OH⁸⁺ at a bond length of 5, lowest δ state: bounding the mean distance from the nucleus of charge 8 from both sides by a moment bootstrap

An electron moves around two fixed nuclei on the z axis: A, of charge 8, at z = −2.5, and B, of charge 1, at z = 2.5. Its distances are a from A and b from B. E is the lowest level with angular momentum 2 about the z axis. In atomic units, without the constant Coulomb energy between A and B,
  H = −∇²/2 + V, with V = −8/a − 1/b.
Take it as known from a trial state that E ≤ −3.75138. The trial state's other means are not bounds, however. The task is to bound the mean distance from the nucleus of charge 8 in the exact state, without a basis set.

Use the prolate spheroidal coordinates λ = (a + b)/5 and μ = (a − b)/5, and let p = λ² − μ², so that λ ≥ 1, −1 ≤ μ ≤ 1 and V = 14μ/(5p) − 18λ/(5p). The lowest state is unique and has no nodes beyond those that its symmetry forces, so it is χ times a function of λ and μ, where χ = (x + iy)². As ∇²χ = 0, ∇²(χf) = χΔf, where Δf = ∇²f + 2∇χ·∇f/χ. Then
  |∇λ|² = 4(λ² − 1)/(25p), |∇μ|² = 4(1 − μ²)/(25p), ∇λ·∇μ = 0, Δλ = 24λ/(25p), Δμ = −24μ/(25p).
The quantity to bound is the mean of O = 5λ/2 + 5μ/2. In the trial state, which comes from a large variational calculation, this mean is about 1.31 (computed).

Let ψ be the lowest state, ⟨X⟩ the mean of X with weight |ψ|², and g = ∇ ln(ψ/χ). For any function f, ⟨f(H − E)⟩ = 0, which after integrating by parts reads
  ⟨f|g|²/2 + f(V − E) − Δf/4⟩ = 0.
For any vector field Y, integrating by parts gives
  ⟨Y·g + div Y/2⟩ = 0,
where div includes the weight |χ|², so that div(h∇v) = ∇h·∇v + hΔv. Here Y and ∇f must stay bounded near the charges, have no jumps, and grow at most like a power, so that no boundary term is left. The bootstrap keeps a few of these identities, forgets that they come from a wave function, and allows any probability distribution of the configuration and of g that satisfies them. The bound is the most extreme mean of any allowed distribution. An identity that this distribution already satisfies can't improve it alone. One that it violates may not either, if other distributions tie with it. To prove a bound, add the identities with multipliers, so that f and Y become sums. Completing the square in g gives
  ⟨f(V − E) − Δf/4 + div Y/2 − |Y|²/(2f)⟩ ≤ 0, provided that f ≥ 0.
As f ≥ 0, this stays true with E raised to −3.75138. Call the function in these brackets U. Then if O + U ≥ C everywhere, ⟨O⟩ ≥ C, and if O − U ≤ C everywhere, ⟨O⟩ ≤ C. “Proved” means that this was verified rigorously for all configurations by Bernstein subdivision. Proved bounds are rounded outwards. Limits are for ε → 0⁺, and a vanishing probability can still add to a mean that is large there. The distributions are rounded, so they meet even the kept identities only to within about 3% of their terms.

Each round scans a list of 26 simple identities for single additions, taking each f with its matching Y. It also looks for groups, by adding all the identities up to some degree and, if they gain, dropping the least useful in turn. It sets aside additions that gain too little, are numerically doubtful, or would bring more than 6 new identities or 14 in all. Of the rest it keeps the one with the largest estimate of ln(old gap/new gap)/(n + 1), even if another has a better bound. Here n is the number of identities added, and the gap is to the trial state's mean of O. Any other additions shown are picked afterwards, and only if their bounds are worse and don't nearly tie. The tests on the distributions also come afterwards, and play no part in the choice.

First the lower bound. Start with (1) and (2):
  (1) f = 1: ⟨|g|²⟩/2 + 14⟨μ/p⟩/5 − 18⟨λ/p⟩/5 − E = 0.
  (2) Y = ∇λ: ⟨∇λ·g⟩ + 12⟨λ/p⟩/25 = 0.
With f = 0.004 and Y = 0.1∇λ, ⟨O⟩ ≥ 0.16 is proved.

Round 1. Some of the candidate identities:
  (3) f = λ: ⟨λ|g|²⟩/2 − 6⟨λ/p⟩/25 − 18⟨λ²/p⟩/5 + 14⟨λμ/p⟩/5 − E⟨λ⟩ = 0.
  (4) Y = λ∇λ: ⟨λ∇λ·g⟩ + 14⟨λ²/p⟩/25 − 2⟨1/p⟩/25 = 0.
  (5) Y = λ∇μ: ⟨λ∇μ·g⟩ − 12⟨λμ/p⟩/25 = 0.
  (6) f = λ²: ⟨λ²|g|²⟩/2 + 2⟨1/p⟩/25 − 14⟨λ²/p⟩/25 − 18⟨λ³/p⟩/5 + 14⟨λ²μ/p⟩/5 − E⟨λ²⟩ = 0.
  (7) Y = λ²∇λ: ⟨λ²∇λ·g⟩ + 16⟨λ³/p⟩/25 − 4⟨λ/p⟩/25 = 0.
Adding identities to those kept so far would give (computed):
  (3) and (4): ⟨O⟩ ≥ 0.19
  (5): ⟨O⟩ ≥ 1.05
  (6) and (7): no gain (meaning under about 1% of what is left to gain)
Keep (5). With f = 1.34 and Y = 10.1∇λ + 7.8λ∇μ, ⟨O⟩ ≥ 1.04 is proved.
One more round was tried, but did not end in a better proved bound.

Now the upper bound. Start with (1) and (2).
No bound is found with these alone, so the search first adds (3) and (8):
  (8) Y = μ∇μ: ⟨μ∇μ·g⟩ + 2⟨1/p⟩/25 − 14⟨μ²/p⟩/25 = 0.
With f = 0.2 + λ and Y = 9∇λ − 10μ∇μ, ⟨O⟩ ≤ 1.84 is proved.
The allowed distribution with the largest ⟨O⟩ is about this one (computed), which no wave function has:
  probability 0.87 at λ = 1.25, μ = −0.79 (1.2 from A), with g = −6.21∇λ − 5.45∇μ
  probability 0.13 at λ = 1.9, μ = 0.6 (3.3 from B), with g = −4.29∇λ + 2.86∇μ

Round 1. Some of the candidate identities, tested on this distribution with E = −3.75138:
  (9) f = μ: ⟨μ|g|²⟩/2 + 6⟨μ/p⟩/25 − 18⟨λμ/p⟩/5 + 14⟨μ²/p⟩/5 − E⟨μ⟩ = 0.
    Here the left side is −1.82 − 0.17 + 3.13 + 1.66 − 2.29 ≈ 0.51.
  (10) Y = μ∇λ: ⟨μ∇λ·g⟩ + 12⟨λμ/p⟩/25 = 0.
    Here the left side is 0.366 − 0.418 ≈ −0.052.
  (11) Y = ∇μ: ⟨∇μ·g⟩ − 12⟨μ/p⟩/25 = 0.
    Here the left side is −0.292 + 0.340 ≈ 0.048.
  (5) as above.
    Here the left side is −0.358 + 0.418 ≈ 0.060.
  (4) as above.
    Here the left side is −0.784 + 0.892 − 0.077 ≈ 0.031.
Adding identities to those kept so far would give (computed):
  (9) and (10): ⟨O⟩ ≤ 1.70
  (11): ⟨O⟩ ≤ 1.71
  (4), (5) and (10): ⟨O⟩ ≤ 1.42
Keep (4), (5) and (10). Leaving one of them out would give, for example (computed):
  (5) and (10) alone: ⟨O⟩ ≤ 1.57
  (4) and (10) alone: ⟨O⟩ ≤ 1.61
With f = 0.42 + 1.832λ and Y = (3 + 10λ − 3.3μ)∇λ + (10λ − 5.3μ)∇μ, ⟨O⟩ ≤ 1.42 is proved.
The allowed distribution with the largest ⟨O⟩ is about this one (computed), which no wave function has:
  probability 0.921 at λ = 1.232, μ = −0.79 (1.1 from A), with g = −6.7∇λ − 6.17∇μ
  probability 0.041 at λ = 2.7, μ = −1 (on the axis, 4.3 from A), with g = −6.21∇λ − 6.02∇μ
  probability 0.038 at λ = 1.43, μ = 1 (on the axis, 1.1 from B), with g = −4.61∇λ − 2.96∇μ

Round 2. Some of the candidate identities, tested on this distribution with E = −3.75138:
  (11) as above.
    Here the left side is −0.382 + 0.376 ≈ −0.006.
  (9) as above.
    Here the left side is −2.51 − 0.19 + 3.49 + 1.92 − 2.74 ≈ −0.03.
  (12) Y = μ²∇λ: ⟨μ²∇λ·g⟩ + 12⟨λμ²/p⟩/25 = 0.
    Here the left side is −0.426 + 0.414 ≈ −0.012.
  (13) Y = μ²∇μ: ⟨μ²∇μ·g⟩ + 4⟨μ/p⟩/25 − 16⟨μ³/p⟩/25 = 0.
    Here the left side is −0.239 − 0.125 + 0.306 ≈ −0.058.
Adding identities to those kept so far would give (computed):
  (11): ⟨O⟩ ≤ 1.411
  (9): ⟨O⟩ ≤ 1.402
  (12): ⟨O⟩ ≤ 1.410
  (13): ⟨O⟩ ≤ 1.341
Keep (13). With f = 0.4453 + 2.947λ and Y = (3.49 + 17.7λ − 3.2μ)∇λ + (18λ − 6.02μ − 1.7μ²)∇μ, ⟨O⟩ ≤ 1.343 is proved.
The allowed distribution with the largest ⟨O⟩ is about this one (computed), which no wave function has:
  probability 0.859 at λ = 1.236, μ = −0.73 (1.3 from A), with g = −6.78∇λ − 6.3∇μ
  probability 0.074 at λ = 1.17, μ = −1 (on the axis, 0.43 from A), with g = −7.04∇λ − 6.52∇μ
  probability 0.06 at λ = 2.2, μ = −1 (on the axis, 3.0 from A), with g = −6.59∇λ − 6.34∇μ
  probability 0.007 at λ = 1.54, μ = 1 (on the axis, 1.4 from B), with g = −5.53∇λ − 4.01∇μ

Round 3. Some of the candidate identities, tested on this distribution with E = −3.75138:
  (9) as above.
    Here the left side is −2.64 − 0.20 + 3.75 + 1.91 − 2.83 ≈ −0.01.
  (14) Y = λμ∇μ: ⟨λμ∇μ·g⟩ + 2⟨λ/p⟩/25 − 14⟨λμ²/p⟩/25 = 0.
    Here the left side is 0.367 + 0.108 − 0.474 ≈ 0.001.
  (11) as above.
    Here the left side is −0.407 + 0.404 ≈ −0.003.
  (12) as above.
    Here the left side is −0.416 + 0.406 ≈ −0.010.
  (15) f = μ²: ⟨μ²|g|²⟩/2 − 2⟨1/p⟩/25 + 14⟨μ²/p⟩/25 − 18⟨λμ²/p⟩/5 + 14⟨μ³/p⟩/5 − E⟨μ²⟩ = 0.
    Here the left side is 2.09 − 0.09 + 0.38 − 3.04 − 1.53 + 2.25 ≈ 0.06.
Adding identities to those kept so far would give (computed):
  (9): ⟨O⟩ ≤ 1.337
  (14): ⟨O⟩ ≤ 1.340
  (11): ⟨O⟩ ≤ 1.341
  (12) and (15): ⟨O⟩ ≤ 1.324
Keep (12) and (15). Leaving one of them out would give, for example (computed):
  (12) alone: ⟨O⟩ ≤ 1.339
  (15) alone: ⟨O⟩ ≤ 1.340
With f = 0.2475 + 2.736λ − 1.29μ² and Y = (2.37 + 16.2λ − 3.2μ − 9μ²)∇λ + (16λ − 6.3μ − 9.8μ²)∇μ, ⟨O⟩ ≤ 1.3245 is proved.
The allowed distribution with the largest ⟨O⟩ is about this one (computed), which no wave function has:
  probability 0.623 at λ = 1.359, μ = −0.71 (1.6 from A), with g = −6.67∇λ − 6.42∇μ
  probability 0.23 at λ = 1.078, μ = −0.79 (0.72 from A), with g = −7∇λ − 6.73∇μ
  probability 0.13 at λ = 1.28, μ = −1 (on the axis, 0.70 from A), with g = −7.04∇λ − 6.9∇μ
  probability 0.017 at λ = 2, μ = −1 (on the axis, 2.5 from A), with g = −6.54∇λ − 6.43∇μ

Round 4. Some of the candidate identities, tested on this distribution with E = −3.75138:
  (6) as above.
    Here the left side is 6.05 + 0.09 − 0.96 − 7.82 − 3.80 + 6.37 ≈ −0.07.
  (7) as above.
    Here the left side is −1.18 + 1.39 − 0.22 ≈ −0.01.
  (11) as above.
    Here the left side is −0.409 + 0.421 ≈ 0.012.
  (16) Y = μ³∇μ: ⟨μ³∇μ·g⟩ + 6⟨μ²/p⟩/25 − 18⟨μ⁴/p⟩/25 = 0.
    Here the left side is 0.170 + 0.170 − 0.355 ≈ −0.015.
  (9) as above.
    Here the left side is −2.78 − 0.21 + 3.90 + 1.99 − 2.89 ≈ 0.01.
Adding identities to those kept so far would give (computed):
  (6) and (7): no gain
  (11): ⟨O⟩ ≤ 1.3222
  (16): ⟨O⟩ ≤ 1.3202
  (9): no gain
Keep (16). With f = 0.2165 + 2.896λ − 1.26μ² and Y = (2.121 + 17.3λ − 3.47μ − 9μ²)∇λ + (17λ − 6.35μ − 10.3μ² − 0.5μ³)∇μ, ⟨O⟩ ≤ 1.3206 is proved.

Together, 1.04 ≤ ⟨O⟩ ≤ 1.3206.